An off-centre donor in a flat parabolic dot and a perpendicular magnetic field

The confinement has ω_x = 0.5 and ω_y = 0.5, and B = 1 lies along z. In effective atomic units and without spin, H = ½(p + A)² + 0.125(x − 0.5)² + 0.125y² − 1/r, with A = (−½y, ½x). Enclose E, the lowest level, in the 2D continuum.

Bounds, including intermediate ones, are rounded outwards (lower ones down, upper ones up). Gaps and percentages come from the printed numbers.

Expanded, H = H₀ − 1/r with H₀ = ½p² + 0.25r² − 0.125x + ½L_z + 0.03125. Its normal modes have Ω⁴ − 1.5Ω² + 0.0625 = 0, or Ω = 0.2071 and 1.207. So its spectrum starts at E₀ ≈ 0.7071.

By the diamagnetic inequality, 0.49(p + A)² − 1/r ≥ −2/0.98. The rest of H is at least 0.071, so E ≥ −1.970. Giving 0.23p² to the attraction puts its level n = 1/2 at −2/0.46. Then H₀ − 0.23p² has Ω⁴ − 1.04Ω² + 0.0004 = 0, or Ω = 0.019615 and 1.0196; and a classical minimum of −23/128, so it's at least 0.339. Together, E ≥ −4.009. From above, the trial function e^(−λr) with n, m = 1/2, 0 has ⟨H⟩ = 0.5λ² − 2λ + 0.03125 + 0.375/λ², and λ = 2.1 gives E ≤ −1.878.

To prove E ≥ ε, show that H − ε has no negative eigenvalue. For a share t of the kinetic energy, write H − ε = [t(p² + λ²)/2 − 1/r] + W. The bracket is diagonal in the Sturmians, which are Coulomb functions with the common exponent λ and ⟨1/r⟩ = 1. Its entries are tλn − 1, with n = radial nodes + |m| + ½, so only the first few are negative. If W ≥ 0, then W ≥ WP(PWP)⁻¹PW for any projector P (Aronszajn), and with P on a few Sturmians that leaves a finite matrix. For one function φ, with w = ⟨s, Wφ⟩ on each Sturmian s, the determinant changes sign, so that one negative eigenvalue is lifted, if ⟨φ, Wφ⟩ + Σw²/(tλn − 1) < 0. Sturmians left out of a table have w = 0.

Take t = 0.49, λ = 2.2 and ε = −1.908. Then H₀ − 0.245p² has Ω⁴ − 1.01Ω² + 2.500e-5 = 0, or Ω = 0.00497525 and 1.00498; and a classical minimum of −49/64, so it's at least −0.26065. That is at least ε + tλ²/2 = −0.7222, so W ≥ 0. For the single Sturmian φ with n, m = 1/2, 0, which L_z annihilates,
  Wφ = [0.561/r − 0.48075 + 0.25r² − 0.125x]φ.
The table has each operator's element between s and φ at λ = 1. By scaling, w is their sum with the weights −0.48075/2.2 ≈ −0.21852, 0.25/2.2³ ≈ 0.023479 and −0.125/2.2² ≈ −0.025826, plus 0.561 for s = φ.
s (n, m) | overlap | r² | x | w | tλn − 1 | w²/(tλn − 1)
1/2, 0 | 1/2 | 3/4 | 0 | 0.4693 | −0.461 | −0.4777
3/2, 0 | −1/2 | −9/4 | 0 | 0.05643 | 0.617 | 0.005161
3/2, 1 | 0 | 0 | 3√2/8 | −0.01370 | 0.617 | 3.0e-4
3/2, −1 | 0 | 0 | 3√2/8 | −0.01370 | 0.617 | 3.0e-4
5/2, 0 | 0 | 9/4 | 0 | 0.05283 | 1.695 | 0.0016
5/2, 1 | 0 | 0 | −√6/8 | 0.007908 | 1.695 | 3.7e-5
5/2, −1 | 0 | 0 | −√6/8 | 0.007908 | 1.695 | 3.7e-5
7/2, 0 | 0 | −3/4 | 0 | −0.01761 | 2.773 | 1.1e-4
The last column and ⟨φ, Wφ⟩ = 0.4693 add up to −8.6e-4 < 0. That lifts the bracket's only negative entry, so E ≥ −1.908.

A mixture φ = Σ c·s does better, at t = 0.49, λ = 2.5 and ε = −1.89. Then H₀ − 0.245p² has Ω⁴ − 1.01Ω² + 2.500e-5 = 0, or Ω = 0.00497525 and 1.00498; and a classical minimum of −49/64, so it's at least −0.26065. That covers ε + tλ²/2 = −0.35875. With ⟨X⟩ for ⟨s, Xφ⟩ at λ = 2.5,
  w = ⟨s, Wφ⟩ = 1.275·n·c − 1.20375⟨1⟩ + 0.25⟨r²⟩ − 0.125⟨x⟩, as L_z annihilates φ.
s (n, m) | c | ⟨1⟩ | ⟨r²⟩ | ⟨x⟩ | w | tλn − 1 | w²/(tλn − 1)
1/2, 0 | 10 | 2.200 | 0.6240 | 0 | 3.883 | −0.3875 | −38.91
3/2, 0 | −1 | −2.600 | −2.064 | 0 | 0.7013 | 0.8375 | 0.5872
3/2, 1 | 0 | 0 | 0 | 1.103 | −0.1379 | 0.8375 | 0.023
3/2, −1 | 0 | 0 | 0 | 1.103 | −0.1379 | 0.8375 | 0.023
5/2, 0 | 0 | 0.4000 | 2.448 | 0 | 0.1305 | 2.0625 | 0.0083
5/2, 1 | 0 | 0 | 0 | −0.8328 | 0.1041 | 2.0625 | 0.0053
5/2, −1 | 0 | 0 | 0 | −0.8328 | 0.1041 | 2.0625 | 0.0053
7/2, 0 | 0 | 0 | −1.200 | 0 | −0.3000 | 3.2875 | 0.027
7/2, 1 | 0 | 0 | 0 | 0.1386 | −0.01733 | 3.2875 | 9.1e-5
7/2, −1 | 0 | 0 | 0 | 0.1386 | −0.01733 | 3.2875 | 9.1e-5
9/2, 0 | 0 | 0 | 0.1920 | 0 | 0.04800 | 4.5125 | 5.1e-4
Here Σ cw = 38.13 and the last column sums to −38.23. Their total is negative, so E ≥ −1.89.

Now P takes all Sturmians with n ≤ N. The upper bound is Rayleigh–Ritz's in the same shells, with its own λ, and both are checked in interval arithmetic.
N | functions | λ | t | lower | upper | gap/binding | seconds, given λ
1/2 | 1 | 2.1 | 0.49 | −1.894 | −1.8787 | 0.0059 | 0.01
3/2 | 4 | 1.7 | 0.49 | −1.8845 | −1.88284 | 6.4e-4 | 0.01
5/2 | 9 | 1.5 | 0.49 | −1.88338 | −1.883042 | 1.3e-4 | 0.01
9/2 | 25 | 3 | 0.47 | −1.8831178 | −1.8831123 | 2.1e-6 | 0.02
13/2 | 49 | 3 | 0.47 | −1.883116422 | −1.883116369 | 2.0e-8 | 0.02
With E₀ ≈ 0.7071067812, the binding energy obeys 2.590223150 ≤ E₀ − E ≤ 2.590223204, and relative gaps use its lower end. The earlier lower bounds fall short of the best upper one by 3.4% (diamagnetic inequality), 82% (shared kinetic energy), 0.96% (one-function projection) and 0.27% (mixture).

Perturbation theory from −2 adds 0.125 at first order, and −0.009705 (|m| = 0) and −0.001282 (|m| = 1) at second order. Its total, −1.88599, is below the best lower bound by 0.11% of the binding energy.

The best Ritz function's moments (uncertified), with the first trial's in brackets, are ⟨1/r⟩ ≈ 4.15 (4.20), ⟨x²⟩ ≈ 0.163 (0.170), ⟨y²⟩ ≈ 0.162 (0.170), ⟨x⟩ ≈ 0.0152 (0) and ⟨L_z⟩ ≈ −1.47e-4 (0). The weights of abs(m) = 0, 1 and 2 are 0.99960, 3.9e-4 and 2.6e-7.

Varying B:
B | E₀ | binding at least | at most
0.35 | 0.5297 | 2.4494 | 2.4495
0.7 | 0.6103 | 2.5144 | 2.5145
1 | 0.7071 | 2.5902 | 2.5903
1.4 | 0.8602 | 2.7053 | 2.7054

The lowest level of H + gx is concave in g, and its slope is the mean ⟨x⟩. So the chords between lower bounds at ±g and E ≤ −1.883116369 enclose that mean.
g | lower at g | lower at −g | mean ≥ | ≤
0.04 | −1.882604452 | −1.883824831 | 0.0127 | 0.0178
0.004 | −1.883056404 | −1.883178403 | 0.01499 | 0.01551
0.0004 | −1.883110331 | −1.883122531 | 0.01509 | 0.01541